The transverse-field Ising model on a 7-site fragment of the face-centred cubic lattice, at Γ = 1.5

With Pauli matrices on 7 sites, H = C − Γ Σ Xᵢ and C = Σ J ZᵢZⱼ over 13 bonds:
J = 1 on 1–2, 1–3, 1–4, 1–5, 1–6, 2–4, 2–6, 3–5, 3–6, 3–7, 4–6, 5–6, 5–7
Bound the lowest energy E₀.

Bounds are rounded outwards (lower ones down, upper ones up), and the values g(b) are rounded down before they are summed. Errors come from the printed bounds.

C is least, −7, in 2 configurations, such as {2,3,4,5} down, which frustrates 1–6, 2–4, 3–5. So −7 − 7×1.5 = −17.5 ≤ E₀ ≤ −10.5, the energy with every X = 1. Give each site half of its bonds' energy, of size at most ½Σ|J|. Xᵢ anticommutes with that, so E₀ ≥ −√(1.5² + 1²) − 2×√(1.5² + 1.5²) − 2×√(1.5² + 2²) − 2×√(1.5² + 2.5²) ≥ −16.877. That ignores frustration. Sharing out only 0.5C, and bounding the rest by C's minimum, E₀ ≥ −0.5×7 − √(1.5² + 0.5²) − 2×√(1.5² + 0.75²) − 2×√(1.5² + 1²) − 2×√(1.5² + 1.25²) ≥ −15.946.

No off-diagonal element is positive, so E₀ ≥ min Hψ/ψ over configurations, for any ψ > 0 (Barta). Take ψ = r^(C/2) with r = 0.786. If flipping site i raises C by 2bᵢ, then Hψ/ψ = Σ g(bᵢ) with g(b) = −b/2 − 1.5×0.786ᵇ, which is at least −2.95 at b = 5, −2.573 at 4, −2.229 at 3, −1.927 at 2, −1.679 at 1, −1.5 at 0, −1.409 at −1, −1.428 at −2, −1.59 at −3, −1.931 at −4, −2.501 at −5. The worst configuration at each value of C:
C | configurations | down spins of the worst | Hψ/ψ
−7 | 2 | {2,3,4,5} | 2g(3) + 3g(2) + 2g(1) ≥ −13.597
−5 | 4 | {2,3,5} | g(3) + 3g(2) + 2g(1) + g(−1) ≥ −12.777
−3 | 34 | {1,6} | 2g(3) + 2g(1) + 2g(0) + g(−2) ≥ −12.244
−1 | 44 | {1…5} | g(5) + g(2) + 2g(0) + 2g(−1) + g(−3) ≥ −12.285
1 | 12 | {3,5} | 3g(2) + 2g(−1) + 2g(−3) ≥ −11.779
3 | 12 | {1} | g(5) + 2g(−1) + 3g(−2) + g(−3) ≥ −11.642
5 | 12 | {3} | g(4) + g(0) + g(−2) + 4g(−3) ≥ −11.861
7 | 4 | {2} | g(3) + g(−1) + g(−2) + 2g(−3) + 2g(−4) ≥ −12.108
9 | 2 | {1…6} | g(2) + 2g(−2) + 2g(−3) + 2g(−5) ≥ −12.965
13 | 2 | {} | g(−2) + 2g(−3) + 2g(−4) + 2g(−5) ≥ −13.472
So Barta's bound is E₀ ≥ −13.597.

The eigenvector certifies −11.97839 ≤ E₀ ≤ −11.97838. It has mean X ≈ 0.88, and weight ≈ 0.15 on the 2 minima of C. Optimized Barta and Rayleigh bounds, with sizes counted after symmetry, and errors from that upper end relative to the 1.47838 that it gains below −10.5:
  log ψ ∝ C (1 parameter): −13.582 (108%) and −11.888 (6.1%)
  a weight per bond (6 parameters): −12.554 (39%) and −11.938 (2.7%)
  + ZᵢZⱼ at distance 2 (8 parameters): −12.148 (11%) and −11.9754 (0.20%)
  + all ZᵢZⱼ (9 parameters): −12.108 (8.8%) and −11.97759 (0.053%)
  + any function of each bᵢ (15 parameters): −12.006 (1.9%) and −11.97816 (0.015%)
Minimizing ⟨H⟩ subject only to ⟨O†O⟩ ≥ 0 needs no enumeration. It gives −12.101 (8.3%; 31 moments) with O spanned by 1 and single Paulis, −12.101 (8.3%; 61 moments) with bond ZZ too and −11.97908 (0.047%; 251 moments, 0.2 s) with all bond strings.

The two simple lower bounds at other fields, each retuned, with wC shared out among the sites and the rest bounded by C's minimum:
Γ | w | anticommutation ≥ | r | Barta ≥ | E₀ ≤
0.25 | 0.1 | −8.50 | 0.542 | −7.58 | −7.12
1 | 0.35 | −12.97 | 0.73 | −10.84 | −9.19
3 | 1 | −24.90 | 0.868 | −22.92 | −21.83
10 | 1 | −71.29 | 0.9534 | −70.68 | −70.29